Counting the bound states of the well e^(−r²) + 4e^(−4r²)

In the continuum in three dimensions, H = −∇² + V(r) (ħ = 1, mass ½), with V(r) = −150(e^(−r²) + 4e^(−4r²)). For E = 0, −140 and −300, limit the number N(ℓ) of levels below E with angular momentum ℓ, and the total Σ(2ℓ + 1)N(ℓ).

Limits and their constants are rounded outwards to the digits shown (lower ones down, upper ones up), before being turned into whole counts. The tables' limits and the percentages come from the printed numbers.

In t = ln r, N(ℓ) counts the levels of −d²/dt² − q below −λ², where λ = ℓ + ½ and q = r²(E − V). At E = 0, q = 150r²(1 + 4e^(−3r²))e^(−r²), which peaks at r ≈ 0.61. As q ≤ 88.88 ≤ 9.5², only ℓ ≤ 8 can count (Hardy). Each nodal interval needs its own share of ∫q₊^p dt, where q₊ = max(q, 0) (Bargmann for p = 1, otherwise Glaser–Martin–Grosse–Thirring):
∫q₊ dt = 150, times 1/2, gives N ≤ 75.00/λ
∫q₊² dt = 9225, times 3/16, gives N ≤ 1730/λ³
∫q₊⁴ dt ≈ 5.0179×10⁷, times 945/8192, gives N ≤ 5789000/λ⁷
∫√q₊ dt ≈ 23.273, times 2/π, gives N ≤ 14.82, as V is monotonic (Calogero–Cohn)
Solvable wells in t, with y ∝ r^b, give both limits. Pöschl and Teller's c + Ay/(1 + y)² has ⌈(√(A + b²/4) − 2√(λ² − c))/b − ½⌉ levels. A negative count means none. Interval arithmetic proves:
(a) Aimed at ℓ = 6, y = (r/0.61)^(3/2) allows q ≥ −65.42 + 600y/(1 + y)², so N ≥ ⌈15.837 − 4√(λ² + 65.42)/3⌉.
(b) Aimed at ℓ = 0, y = (r/0.56)² allows q ≥ −16.09 + 380y/(1 + y)², so N ≥ ⌈9.259 − √(λ² + 16.09)⌉.
(c) Aimed at ℓ = 6, y = (r/0.61)^(5/2) allows q ≤ 15.09 + 296y/(1 + y)², so N ≤ ⌈6.400 − 4√(λ² − 15.09)/5⌉ for λ² > 15.09.
(d) Aimed at ℓ = 0, y = (r/0.58)² allows q ≤ 360y/(1 + y)², so N ≤ ⌈9.000 − λ⌉.
The table has the three integral limits that depend on λ, which are to be rounded down, and the lettered ones, which are to be rounded up. Then come the range that all the limits prove, Calogero and Cohn's included, and the true N from a validated node count.
ℓ | p=1 | p=2 | p=4 | (a) | (b) | (c) | (d) | proved | N
0 | 150 | 13900 | 741000000 | 5.03 | 5.21 | none | 8.50 | 6–9 | 7
1 | 50.0 | 513 | 339000 | 4.86 | 4.97 | none | 7.50 | 5–8 | 7
2 | 30.0 | 111 | 9490 | 4.54 | 4.53 | none | 6.50 | 5–7 | 6
3 | 21.5 | 40.4 | 900 | 4.08 | 3.93 | none | 5.50 | 5–6 | 5
4 | 16.7 | 18.99 | 155 | 3.49 | 3.23 | 4.59 | 4.50 | 4–5 | 4
5 | 13.7 | 10.4 | 38.1 | 2.79 | 2.45 | 3.29 | 3.50 | 3–4 | 4
6 | 11.6 | 6.30 | 11.9 | 2.001 | 1.62 | 2.24 | 2.50 | 3 | 3
7 | 10.0 | 4.11 | 4.34 | 1.12 | 0.75 | 1.27 | 1.50 | 2 | 2
8 | 8.83 | 2.82 | 1.81 | 0.19 | −0.14 | 0.36 | 0.50 | 1 | 1
The total, 259, is bracketed by 6 + 15 + 25 + 35 + 36 + 33 + 39 + 30 + 17 = 236 and 9 + 24 + 35 + 42 + 45 + 44 + 39 + 30 + 17 = 285. For ℓ ≤ 8, Bargmann alone allows 1313, and all the integrals 615. Numerically, as λ rises from ½, N drops at λ ≈ 1.56449, 2.97680, 4.28633, 5.50440, 6.64067, 7.73924 and 8.86750. These have Σλ ≈ 37.57943 and Σλ³ ≈ 1729.399, which are 50% and 99.97% of their Lieb–Thirring limits, 75.00 and 1730.

At E = −140, q = 10r²(−14 + 15e^(−r²) + 60e^(−4r²)), which peaks at r ≈ 0.46 and vanishes at 0.768. As q ≤ 50.54 ≤ 7.5², only ℓ ≤ 6 can count. The integrals are about 60.044, 2083.6, 3716500 and 12.754, so N ≤ 30.03/λ, 390.7/λ³, 428800/λ⁷ and 8.12.
Morse's c + A(2y − y²) has ⌈(√A − √(λ² − c))/|b| − ½⌉ levels.
(a) Aimed at ℓ = 4, y = (r/0.46)^(5/4) allows q ≥ −21.58 + 71(2y − y²), so N ≥ ⌈6.240 − 4√(λ² + 21.58)/5⌉.
(b) Aimed at ℓ = 0, y = (r/0.48)^(3/2) allows q ≥ −2.99 + 48(2y − y²), so N ≥ ⌈4.118 − 2√(λ² + 2.99)/3⌉.
(c) Aimed at ℓ = 4, y = (r/0.42)⁴ allows q ≤ 12.88 + 172y/(1 + y)², so N ≤ ⌈2.817 − √(λ² − 12.88)/2⌉ for λ² > 12.88.
(d) Aimed at ℓ = 0, y = (r/0.38)^(5/2) allows q ≤ 0.16 + 228y/(1 + y)², so N ≤ ⌈5.561 − 4√(λ² − 0.16)/5⌉.
ℓ | p=1 | p=2 | p=4 | (a) | (b) | (c) | (d) | proved | N
0 | 60.1 | 3130 | 54900000 | 2.50 | 2.91 | none | 5.33 | 3–6 | 4
1 | 20.1 | 116 | 25100 | 2.33 | 2.59 | none | 4.41 | 3–5 | 3
2 | 12.1 | 25.1 | 703 | 2.01 | 2.09 | none | 3.59 | 3–4 | 3
3 | 8.58 | 9.12 | 66.7 | 1.58 | 1.51 | none | 2.78 | 2–3 | 2
4 | 6.68 | 4.29 | 11.5 | 1.06 | 0.90 | 1.46 | 1.98 | 2 | 2
5 | 5.46 | 2.35 | 2.82 | 0.48 | 0.27 | 0.74 | 1.18 | 1 | 1
6 | 4.62 | 1.43 | 0.88 | −0.16 | −0.37 | 0.11 | 0.38 | 0 | 0
The total, 71, is bracketed by 3 + 9 + 15 + 14 + 18 + 11 = 70 and 6 + 15 + 20 + 21 + 18 + 11 = 91.

At E = −300, q = 150r²(−2 + e^(−r²) + 4e^(−4r²)), which peaks at r ≈ 0.35 and vanishes at 0.539. As q ≤ 24.54 ≤ 5.5², only ℓ ≤ 4 can count. The integrals are about 26.869, 447.08, 186640 and 8.3363, so N ≤ 13.44/λ, 83.83/λ³, 21540/λ⁷ and 5.31.
(a) Aimed at ℓ = 3, y = (r/0.35)^(3/2) allows q ≥ −6.89 + 31(2y − y²), so N ≥ ⌈3.211 − 2√(λ² + 6.89)/3⌉.
(b) Aimed at ℓ = 0, y = (r/0.35)² allows q ≥ 24(2y − y²), so N ≥ ⌈1.949 − λ/2⌉.
(c) Aimed at ℓ = 3, y = (r/0.33)⁴ allows q ≤ 6.64 + 76y/(1 + y)², so N ≤ ⌈1.737 − √(λ² − 6.64)/2⌉ for λ² > 6.64.
(d) Aimed at ℓ = 0, y = (r/0.31)^(5/2) allows q ≤ 0.11 + 104y/(1 + y)², so N ≤ ⌈3.610 − 4√(λ² − 0.11)/5⌉.
ℓ | p=1 | p=2 | p=4 | (a) | (b) | (c) | (d) | proved | N
0 | 26.9 | 671 | 2760000 | 1.42 | 1.69 | none | 3.32 | 2–4 | 2
1 | 8.96 | 24.9 | 1270 | 1.19 | 1.19 | none | 2.44 | 2–3 | 2
2 | 5.38 | 5.37 | 35.3 | 0.79 | 0.69 | none | 1.63 | 1–2 | 1
3 | 3.84 | 1.96 | 3.35 | 0.29 | 0.19 | 0.56 | 0.83 | 1 | 1
4 | 2.99 | 0.92 | 0.58 | −0.27 | −0.31 | −0.10 | 0.02 | 0 | 0
The total, 20, is bracketed by 2 + 6 + 5 + 7 = 20 and 4 + 9 + 10 + 7 = 30.